What an optimal T2′ certificate looks like

Example 1: F₂ at 1.65 Å (singlet), in 6-311G

F₂, with its nuclei 1.65 Å apart along z. We keep 14 electrons in 24 localized RHF/6-311G orbitals, and freeze 4 core electrons. Filled in Hartree–Fock: 1 = s(F1), 2 = px(F1), 3 = py(F1), 4 = σ(F1–F2), 5 = s(F2), 6 = px(F2), 7 = py(F2). Empty: 8 = σ*(F1–F2). Outer (empty, and beyond the valence shells): 9–16 = s, s′, px, py, pz, px′, py′, pz′ on F1; 17–24 = s, s′, px, py, pz, px′, py′, pz′ on F2.

H is the Hamiltonian in these orbitals, defined by its integrals rounded to doubles, and E₀ is its lowest singlet energy, in this finite basis and not the continuum. Energies are in millihartree, measured from the Hartree–Fock energy, rounded to −198.67568 hartree. Hartree–Fock means the solution that our iterations reach, which need not be the lowest. Bounds are proved, rounding errors included, and other numbers are only computed. The bounds are rounded outwards, and the windows between them come from the printed numbers. A solve can stop short of its optimum, usually by under 0.1 millihartree, so two solves of the same program can differ slightly.

A lower bound L comes from a semidefinite program that writes H − L as a sum of squares, plus terms that vanish at this electron number and spin. The P, Q and G conditions supply the squares O†O in which O is a sum of terms a_p a_q (P), of terms a†_p a†_q (Q), or of terms a†_p a_q and a constant (G). The T2′ condition supplies (C + u)†(C + u) + (C + v)(C + v)†, whose three-body parts cancel. Here C is a sum of cubic terms a†_p a_q a_r, and u and v are sums of single annihilators. We use the doublet part of T2′, in which C has spin ½ and is a sum of terms E_pq a_r, where E_pq = a†_p↑ a_q↑ + a†_p↓ a_q↓. The dual program minimizes the energy over one- and two-electron density matrices that give the vanishing terms a zero mean and no allowed square a negative one. No real state need have these relaxed density matrices. A square's mean is a quadratic form in its coefficients, so each condition says that this form's matrix has no negative eigenvalue. To write it, we normal-order the terms with respect to Hartree–Fock, and count distinct products of spin-orbital operators as orthonormal.

An upper bound comes from a trial state, for which we try two or more choices of orbitals and starting point, suggested by a rough solve with T2′, and keep the most promising. Apart from the bound, we compute the state's second-order perturbation correction, from a random sample of its terms if there are too many to sum. After the rough solve, each solve starts near the trial state's density matrices or from an earlier solution, so a relaxed value that hardly affects the lower bound can stay too close to the trial state's.

A selected-CI trial state of about 2 million determinants in natural orbitals gives E₀ ≤ −341.9, and second-order perturbation theory would lower its energy by 0.08. P, Q and G give E₀ ≥ −393.0, so the window between the bounds is 51.1 wide. Adding T2′ gives E₀ ≥ −343.4, a window of 1.5.

Where the energy is. The pair energy of two occupied orbitals is the mean of the terms of H that move an electron from each into the empty orbitals.
pair (a selection) | in the trial state | relaxed, with P, Q and G | relaxed, with T2′ too
1,3: s(F1), py(F1) | −11.7 | −15.4 | −11.8
1,5: s(F1), s(F2) | −0.3 | −0.4 | −0.3
2,6: px(F1), px(F2) | −0.1 | −0.3 | −0.2
3,3: py(F1), py(F1) | −11.6 | −13.6 | −11.7
3,5: py(F1), s(F2) | −0.3 | −0.3 | −0.3
4,4: σ(F1–F2), σ(F1–F2) | −86.4 | −84.2 | −86.1
4,5: σ(F1–F2), s(F2) | −11.1 | −13.1 | −11.2
4,6: σ(F1–F2), px(F2) | −15.3 | −17.8 | −15.3
5,5: s(F2), s(F2) | −7.6 | −10.2 | −7.6
6,7: px(F2), py(F2) | −19.1 | −18.5 | −19.2

Where the slack is. The certificate isn't unique, since a conserved quantity such as N̂ times an annihilator can be moved between C and u and v. We move all of those out of C, which makes its coefficients traceless. A block's weight is the sum of its squared coefficients, its rank counts its orthogonal squares that weigh over 1 millihartree, and its slack is the mean of its squares in the trial state. The slacks add up to the window, apart from rounding. A spin multiplet of squares counts once in the rank, and in full in the weight. With T2′, the ranks can depend on how many squares our solver starts with, and need not be what the optimum requires. With P, Q and G alone:
block | rank | weight | slack
singlet P | 149 | 200000 | 4.38
triplet P | 113 | 300000 | 9.15
singlet Q | 26 | 3200 | 5.01
triplet Q | 10 | 500 | 0.93
singlet G | 132 | 170000 | 22.30
triplet G | 96 | 160000 | 9.31
With T2′:
block | rank | weight | slack
singlet P | 64 | 5800 | 0.00
triplet P | 58 | 4800 | 0.01
singlet Q | 10 | 1700 | 0.11
triplet Q | 0 | under 1 | 0.00
singlet G | 39 | 4200 | 0.13
triplet G | 20 | 1200 | 0.00
T2′ | 37 | 380000 | 1.16

Dressed annihilators. The Hartree–Fock state is annihilated by a_s if s is empty and by a†_s if s is filled. So call a_s the leading term of s, in u if s is empty and in v if it is filled. Let Z be the Gram matrix of the T2′ squares' coefficients, shared equally between the two spins, and let W be its block on the leading terms. Column s of Z W⁻¹ defines a square τ_s with the coefficient 1 on the leading term of s and 0 on the other leading terms. Here W is nearly singular, so in forming the τ_s we don't count the leading term of 8. With no repulsion, W could be f − μ on the empty orbitals and μ − f on the filled ones, for the Fock matrix f and a Fermi level μ. The table compares them, for the valence orbitals and one outer orbital of each type. It then gives, in thousandths, the trial state's mean of the leading term's square alone (n_s or 1 − n_s, for one spin), its mean of τ_s, and the mean of τ_s at the relaxed density matrices of P, Q and G, where a negative value is a violation. We start the solver with each W_ss near |f_ss − μ|. We stop it once the bound has settled, so a W_ss that hardly affects the bound can still be well off its optimal value.
orbital (a selection) | f_ss | W_ss | leading term alone | τ_s | τ_s, relaxed
1 s(F1) | −1573 | 889 | 8.5 | 0.08 | −3.9
2 px(F1) | −742 | 57 | 8.8 | 0.46 | 11.8
3 py(F1) | −742 | 57 | 8.8 | 0.46 | 11.8
4 σ(F1–F2) | −755 | 261 | 119.6 | 0.70 | −12.9
5 s(F2) | −1573 | 889 | 8.5 | 0.08 | −3.9
6 px(F2) | −742 | 56 | 8.8 | 0.46 | 11.9
7 py(F2) | −742 | 56 | 8.8 | 0.47 | 12.0
8 σ*(F1–F2) | −44 | 11 | 124.6 | – | –
9 outer s(F1) | 1851 | 1848 | 4.6 | 0.02 | −1.1
11 outer px(F1) | 1572 | 1602 | 5.6 | 0.03 | −1.1

Off the diagonal:
orbitals (a selection) | f_st | W_st
4,5 (occupied) | −202 | 162
3,7 (occupied) | −37 | 32
1,5 (occupied) | −25 | 24
17,18 (empty) | 5104 | 5077
13,16 (empty) | −1427 | −1442
12,15 (empty) | −1411 | −1376
13,18 (empty) | 253 | 254

Double excitations. If the state has the amplitude t on the excitation i↑ j↓ → a↑ b↓, then to first order τ_a needs the term −t E_bj a_i and τ_i the term t E_jb a_a, in order to vanish on it. First-order perturbation theory with the diagonal of f gives t = −(ai|bj)/Δ, where Δ = f_aa + f_bb − f_ii − f_jj. The trial state's counterpart is ⟨a†_a↑ a†_b↓ a_j↓ a_i↑⟩.
i,j → a,b (a selection) | (ai|bj) | Δ | first-order t | trial state | coefficient in τ_a | in τ_i
1,1 → 9,9: s(F1), s(F1) → outer s(F1), outer s(F1) | 108 | 6848 | −0.016 | −0.021 | 0.019 | −0.013
2,1 → 9,11: px(F1), s(F1) → outer s(F1), outer px(F1) | 34 | 5738 | −0.006 | −0.011 | 0.011 | −0.008
2,1 → 11,9: px(F1), s(F1) → outer px(F1), outer s(F1) | 87 | 5738 | −0.015 | −0.022 | 0.023 | −0.003
2,2 → 8,8: px(F1), px(F1) → σ*(F1–F2), σ*(F1–F2) | 26 | 1396 | −0.019 | −0.020 | – | −0.115
2,2 → 11,11: px(F1), px(F1) → outer px(F1), outer px(F1) | 98 | 4628 | −0.021 | −0.035 | 0.037 | −0.008
3,2 → 12,11: py(F1), px(F1) → outer py(F1), outer px(F1) | 72 | 4628 | −0.016 | −0.025 | 0.026 | −0.002
3,4 → 12,13: py(F1), σ(F1–F2) → outer py(F1), outer pz(F1) | 44 | 4820 | −0.009 | −0.013 | 0.015 | −0.001
4,1 → 13,9: σ(F1–F2), s(F1) → outer pz(F1), outer s(F1) | 53 | 5930 | −0.009 | −0.012 | 0.014 | −0.016
4,4 → 8,8: σ(F1–F2), σ(F1–F2) → σ*(F1–F2), σ*(F1–F2) | 280 | 1422 | −0.197 | −0.293 | – | −0.322
4,4 → 8,9: σ(F1–F2), σ(F1–F2) → σ*(F1–F2), outer s(F1) | −8 | 3317 | 0.002 | 0.010 | – | 0.012
4,4 → 13,8: σ(F1–F2), σ(F1–F2) → outer pz(F1), σ*(F1–F2) | 41 | 3217 | −0.013 | −0.013 | 0.020 | −0.040
4,5 → 8,8: σ(F1–F2), s(F2) → σ*(F1–F2), σ*(F1–F2) | −17 | 2240 | 0.008 | 0.047 | – | 0.065
5,4 → 8,17: s(F2), σ(F1–F2) → σ*(F1–F2), outer s(F2) | −19 | 4135 | 0.005 | 0.012 | – | 0.011
5,5 → 8,8: s(F2), s(F2) → σ*(F1–F2), σ*(F1–F2) | 92 | 3058 | −0.030 | −0.027 | – | −0.053
5,7 → 17,23: s(F2), py(F2) → outer s(F2), outer py′(F2) | 107 | 10317 | −0.010 | −0.015 | 0.014 | −0.009
6,4 → 22,8: px(F2), σ(F1–F2) → outer px′(F2), σ*(F1–F2) | −73 | 7604 | 0.010 | 0.010 | −0.015 | 0.032
6,7 → 22,20: px(F2), py(F2) → outer px′(F2), outer py(F2) | 65 | 9207 | −0.007 | −0.013 | 0.013 | −0.022
7,4 → 20,8: py(F2), σ(F1–F2) → outer py(F2), σ*(F1–F2) | −79 | 3025 | 0.026 | 0.024 | −0.036 | 0.012
7,6 → 23,22: py(F2), px(F2) → outer py′(F2), outer px′(F2) | 154 | 13786 | −0.011 | −0.014 | 0.014 | −0.016
7,7 → 17,17: py(F2), py(F2) → outer s(F2), outer s(F2) | 49 | 5186 | −0.009 | −0.015 | 0.015 | −0.014
7,7 → 20,23: py(F2), py(F2) → outer py(F2), outer py′(F2) | 74 | 9207 | −0.008 | −0.017 | 0.017 | 0.000
7,7 → 23,23: py(F2), py(F2) → outer py′(F2), outer py′(F2) | 205 | 13786 | −0.015 | −0.019 | 0.020 | −0.015

Other terms. These are the largest coefficients of E_pq a_r in some of the τ_s. Before each we give the integral (sr|pq), to which its product with a†_s contributes.

τ_4, led by σ(F1–F2):
p,q,r | (sr|pq) | coefficient
24,24,8: outer pz′(F2), outer pz′(F2), σ*(F1–F2) | −369 | 0.45
16,16,8: outer pz′(F1), outer pz′(F1), σ*(F1–F2) | 369 | −0.45
3,3,8: py(F1), py(F1), σ*(F1–F2) | 252 | −0.42
2,2,8: px(F1), px(F1), σ*(F1–F2) | 252 | −0.42
1,1,8: s(F1), s(F1), σ*(F1–F2) | 273 | −0.42
6,6,8: px(F2), px(F2), σ*(F1–F2) | −252 | 0.42
7,7,8: py(F2), py(F2), σ*(F1–F2) | −252 | 0.42
5,5,8: s(F2), s(F2), σ*(F1–F2) | −273 | 0.42

τ_5, led by s(F2):
p,q,r | (sr|pq) | coefficient
5,5,8: s(F2), s(F2), σ*(F1–F2) | 32 | −0.11
16,16,8: outer pz′(F1), outer pz′(F1), σ*(F1–F2) | −68 | 0.09
3,3,8: py(F1), py(F1), σ*(F1–F2) | −53 | 0.08
2,2,8: px(F1), px(F1), σ*(F1–F2) | −53 | 0.08
24,24,8: outer pz′(F2), outer pz′(F2), σ*(F1–F2) | 4 | −0.08
17,17,8: outer s(F2), outer s(F2), σ*(F1–F2) | 2 | −0.08
7,7,8: py(F2), py(F2), σ*(F1–F2) | −5 | −0.08
6,6,8: px(F2), px(F2), σ*(F1–F2) | −5 | −0.08

τ_9, led by outer s(F1):
p,q,r | (sr|pq) | coefficient
15,15,1: outer py′(F1), outer py′(F1), s(F1) | 290 | 0.04
14,14,1: outer px′(F1), outer px′(F1), s(F1) | 290 | 0.04
16,16,1: outer pz′(F1), outer pz′(F1), s(F1) | 294 | 0.04
2,1,11: px(F1), s(F1), outer px(F1) | 97 | 0.03
3,1,12: py(F1), s(F1), outer py(F1) | 97 | 0.03
8,4,1: σ*(F1–F2), σ(F1–F2), s(F1) | 90 | 0.03
3,3,1: py(F1), py(F1), s(F1) | 187 | 0.02
2,2,1: px(F1), px(F1), s(F1) | 187 | 0.02

τ_22, led by outer px′(F2):
p,q,r | (sr|pq) | coefficient
18,18,22: outer s′(F2), outer s′(F2), outer px′(F2) | 2134 | 0.03
24,24,6: outer pz′(F2), outer pz′(F2), px(F2) | 327 | 0.02
22,6,6: outer px′(F2), px(F2), px(F2) | 205 | 0.02
23,7,22: outer py′(F2), py(F2), outer px′(F2) | 326 | 0.02
22,6,22: outer px′(F2), px(F2), outer px′(F2) | 374 | 0.02
19,6,6: outer px(F2), px(F2), px(F2) | 74 | 0.02
5,5,6: s(F2), s(F2), px(F2) | 144 | 0.02
23,23,6: outer py′(F2), outer py′(F2), px(F2) | 326 | 0.02

How the squares rebuild H. The term a†_s↑ a†_p↓ a_q↓ a_r↑ has the coefficient (sr|pq) in H. The T2′ squares supply it through products of a cubic term with a single operator from u or v, which can carry any of the four indices, and through products of two cubic terms. Up to rounding, the parts in each row add up to the integral.
integral (a selection) | value | single s | single r | single p | single q | two cubic terms | P | Q and G
(1,3|9,12) | 97 | 40 | 7 | 8 | 26 | 16 | 0 | 0
(3,15|8,16) | 120 | 1 | 51 | 0 | 51 | 4 | 0 | 13
(4,8|4,8) | 280 | 76 | 6 | 76 | 6 | 90 | 0 | 24
(4,24|8,24) | −96 | −2 | −42 | 0 | −41 | −1 | −3 | −7
(5,6|5,6) | 178 | 32 | 5 | 32 | 5 | 4 | 0 | 98
(6,22|6,22) | 205 | 1 | 89 | 1 | 89 | 5 | 1 | 18
(10,14|10,14) | 126 | 32 | 2 | 32 | 2 | 2 | 56 | 0
(18,24|18,24) | 127 | 41 | 3 | 41 | 3 | −3 | 41 | 0

Example 2: F₂ at 2.00 Å (singlet), in 6-311G

The definitions and methods carry over from above, with every symbol now referring to this example.

F₂, with its nuclei 2.00 Å apart along z. We keep 14 electrons in 24 localized RHF/6-311G orbitals, and freeze 4 core electrons. Filled in Hartree–Fock: 1 = s(F1), 2 = px(F1), 3 = py(F1), 4 = σ(F1–F2), 5 = s(F2), 6 = px(F2), 7 = py(F2). Empty: 8 = σ*(F1–F2). Outer (empty, and beyond the valence shells): 9–16 = s, s′, px, py, pz, px′, py′, pz′ on F1; 17–24 = s, s′, px, py, pz, px′, py′, pz′ on F2.

Energies are in millihartree, measured from the Hartree–Fock energy, rounded to −198.59420 hartree.

A selected-CI trial state of about 500,000 determinants in localized orbitals gives E₀ ≤ −404.6, and second-order perturbation theory would lower its energy by 0.26. P, Q and G give E₀ ≥ −459.0, so the window between the bounds is 54.4 wide. Adding T2′ gives E₀ ≥ −407.5, a window of 2.9.

Where the energy is.
pair (a selection) | in the trial state | relaxed, with P, Q and G | relaxed, with T2′ too
2,3: px(F1), py(F1) | −19.4 | −17.8 | −19.3
4,4: σ(F1–F2), σ(F1–F2) | −126.4 | −97.2 | −121.4
4,5: σ(F1–F2), s(F2) | −8.4 | −10.0 | −8.4
4,7: σ(F1–F2), py(F2) | −11.5 | −13.4 | −11.5
5,5: s(F2), s(F2) | −6.4 | −8.3 | −6.4
5,7: s(F2), py(F2) | −11.7 | −15.1 | −11.8
7,7: py(F2), py(F2) | −11.5 | −13.0 | −11.5

Where the slack is. With P, Q and G alone:
block | rank | weight | slack
singlet P | 148 | 200000 | 5.11
triplet P | 115 | 300000 | 9.53
singlet Q | 25 | 2900 | 5.83
triplet Q | 10 | 300 | 0.72
singlet G | 133 | 160000 | 22.73
triplet G | 85 | 170000 | 10.42
With T2′:
block | rank | weight | slack
singlet P | 58 | 5300 | 0.01
triplet P | 52 | 5300 | 0.03
singlet Q | 12 | 2000 | 0.11
triplet Q | 3 | 14 | 0.00
singlet G | 39 | 5800 | 0.17
triplet G | 15 | 550 | 0.00
T2′ | 38 | 380000 | 2.51

Dressed annihilators. Here W is nearly singular, so in forming the τ_s we don't count the leading terms of 2, 3, 6, 7 and 8.
orbital (a selection) | f_ss | W_ss | leading term alone | τ_s | τ_s, relaxed
1 s(F1) | −1591 | 609 | 7.4 | 0.17 | −4.4
2 px(F1) | −739 | 10 | 8.6 | – | –
3 py(F1) | −739 | 10 | 8.6 | – | –
4 σ(F1–F2) | −611 | 93 | 258.4 | 2.78 | −12.7
5 s(F2) | −1591 | 611 | 7.4 | 0.17 | −4.4
6 px(F2) | −739 | 10 | 8.6 | – | –
7 py(F2) | −739 | 10 | 8.6 | – | –
8 σ*(F1–F2) | −149 | 4 | 258.0 | – | –
9 outer s(F1) | 1775 | 1740 | 4.7 | 0.06 | −1.3
11 outer px(F1) | 1555 | 1555 | 5.5 | 0.03 | −1.3

Off the diagonal:
orbitals (a selection) | f_st | W_st
4,5 (occupied) | −113 | 63
3,7 (occupied) | −15 | 7
1,5 (occupied) | −14 | 3
9,10 (empty) | 5116 | 5096
13,16 (empty) | −1433 | −1465
12,15 (empty) | −1404 | −1314
9,21 (empty) | 196 | 189

Double excitations.
i,j → a,b (a selection) | (ai|bj) | Δ | first-order t | trial state | coefficient in τ_a | in τ_i
1,4 → 8,8: s(F1), σ(F1–F2) → σ*(F1–F2), σ*(F1–F2) | −14 | 1904 | 0.007 | 0.039 | – | 0.056
2,2 → 9,9: px(F1), px(F1) → outer s(F1), outer s(F1) | 48 | 5028 | −0.010 | −0.015 | 0.016 | –
2,6 → 8,8: px(F1), px(F2) → σ*(F1–F2), σ*(F1–F2) | −1 | 1180 | 0.001 | 0.019 | – | –
3,3 → 8,8: py(F1), py(F1) → σ*(F1–F2), σ*(F1–F2) | 25 | 1180 | −0.021 | −0.013 | – | –
3,3 → 12,12: py(F1), py(F1) → outer py(F1), outer py(F1) | 98 | 4588 | −0.021 | −0.036 | 0.037 | –
4,1 → 8,9: σ(F1–F2), s(F1) → σ*(F1–F2), outer s(F1) | 90 | 3828 | −0.024 | −0.015 | – | −0.028
4,3 → 8,12: σ(F1–F2), py(F1) → σ*(F1–F2), outer py(F1) | 80 | 2756 | −0.029 | −0.016 | – | −0.026
4,4 → 8,8: σ(F1–F2), σ(F1–F2) → σ*(F1–F2), σ*(F1–F2) | 297 | 924 | −0.321 | −0.415 | – | −0.599
5,5 → 8,8: s(F2), s(F2) → σ*(F1–F2), σ*(F1–F2) | 92 | 2884 | −0.032 | −0.015 | – | −0.099
5,5 → 17,17: s(F2), s(F2) → outer s(F2), outer s(F2) | 109 | 6732 | −0.016 | −0.021 | 0.020 | −0.021
5,6 → 17,19: s(F2), px(F2) → outer s(F2), outer px(F2) | 88 | 5660 | −0.016 | −0.023 | 0.025 | −0.020
5,7 → 17,23: s(F2), py(F2) → outer s(F2), outer py′(F2) | 107 | 10252 | −0.010 | −0.015 | 0.016 | −0.014
6,6 → 22,22: px(F2), px(F2) → outer px′(F2), outer px′(F2) | 205 | 13772 | −0.015 | −0.019 | 0.020 | –
6,7 → 19,20: px(F2), py(F2) → outer px(F2), outer py(F2) | 73 | 4588 | −0.016 | −0.026 | 0.027 | –
6,7 → 22,23: px(F2), py(F2) → outer px′(F2), outer py′(F2) | 154 | 13772 | −0.011 | −0.014 | 0.014 | –
7,6 → 20,22: py(F2), px(F2) → outer py(F2), outer px′(F2) | 66 | 9180 | −0.007 | −0.013 | 0.013 | –
7,7 → 20,23: py(F2), py(F2) → outer py(F2), outer py′(F2) | 74 | 9180 | −0.008 | −0.018 | 0.018 | –

Other terms.

τ_1, led by s(F1):
p,q,r | (sr|pq) | coefficient
1,4,4: s(F1), σ(F1–F2), σ(F1–F2) | 79 | −0.11
1,1,8: s(F1), s(F1), σ*(F1–F2) | −19 | 0.11
1,8,8: s(F1), σ*(F1–F2), σ*(F1–F2) | 92 | −0.10
9,12,3: outer s(F1), outer py(F1), py(F1) | 98 | −0.10
9,11,2: outer s(F1), outer px(F1), px(F1) | 98 | −0.10
1,8,1: s(F1), σ*(F1–F2), s(F1) | −19 | 0.10
9,9,1: outer s(F1), outer s(F1), s(F1) | 684 | −0.09
1,3,3: s(F1), py(F1), py(F1) | 179 | −0.09

τ_18, led by outer s′(F2):
p,q,r | (sr|pq) | coefficient
18,18,18: outer s′(F2), outer s′(F2), outer s′(F2) | 6113 | 0.01
22,6,18: outer px′(F2), px(F2), outer s′(F2) | 640 | 0.00
5,4,4: s(F2), σ(F1–F2), σ(F1–F2) | 2 | 0.00
23,7,18: outer py′(F2), py(F2), outer s′(F2) | 640 | 0.00
24,24,5: outer pz′(F2), outer pz′(F2), s(F2) | −143 | 0.00
23,23,5: outer py′(F2), outer py′(F2), s(F2) | −141 | 0.00
22,22,5: outer px′(F2), outer px′(F2), s(F2) | −141 | 0.00
18,18,17: outer s′(F2), outer s′(F2), outer s(F2) | −295 | 0.00

How the squares rebuild H.
integral (a selection) | value | single s | single r | single p | single q | two cubic terms | P | Q and G
(1,2|9,11) | 98 | 29 | 1 | 11 | 40 | 16 | 0 | 0
(3,15|8,16) | 116 | 0 | 48 | 0 | 49 | 4 | 0 | 15
(4,8|4,8) | 297 | 65 | 7 | 65 | 7 | 136 | 0 | 18
(4,8|13,8) | 100 | 5 | 0 | 52 | 0 | 34 | 0 | 9
(5,7|5,7) | 179 | 31 | 2 | 31 | 2 | −3 | 0 | 115
(7,23|7,23) | 205 | 0 | 88 | 0 | 88 | 5 | 1 | 22
(10,14|10,14) | 126 | 32 | 3 | 32 | 3 | 0 | 55 | 0
(18,24|18,24) | 128 | 33 | 4 | 33 | 4 | −5 | 57 | 0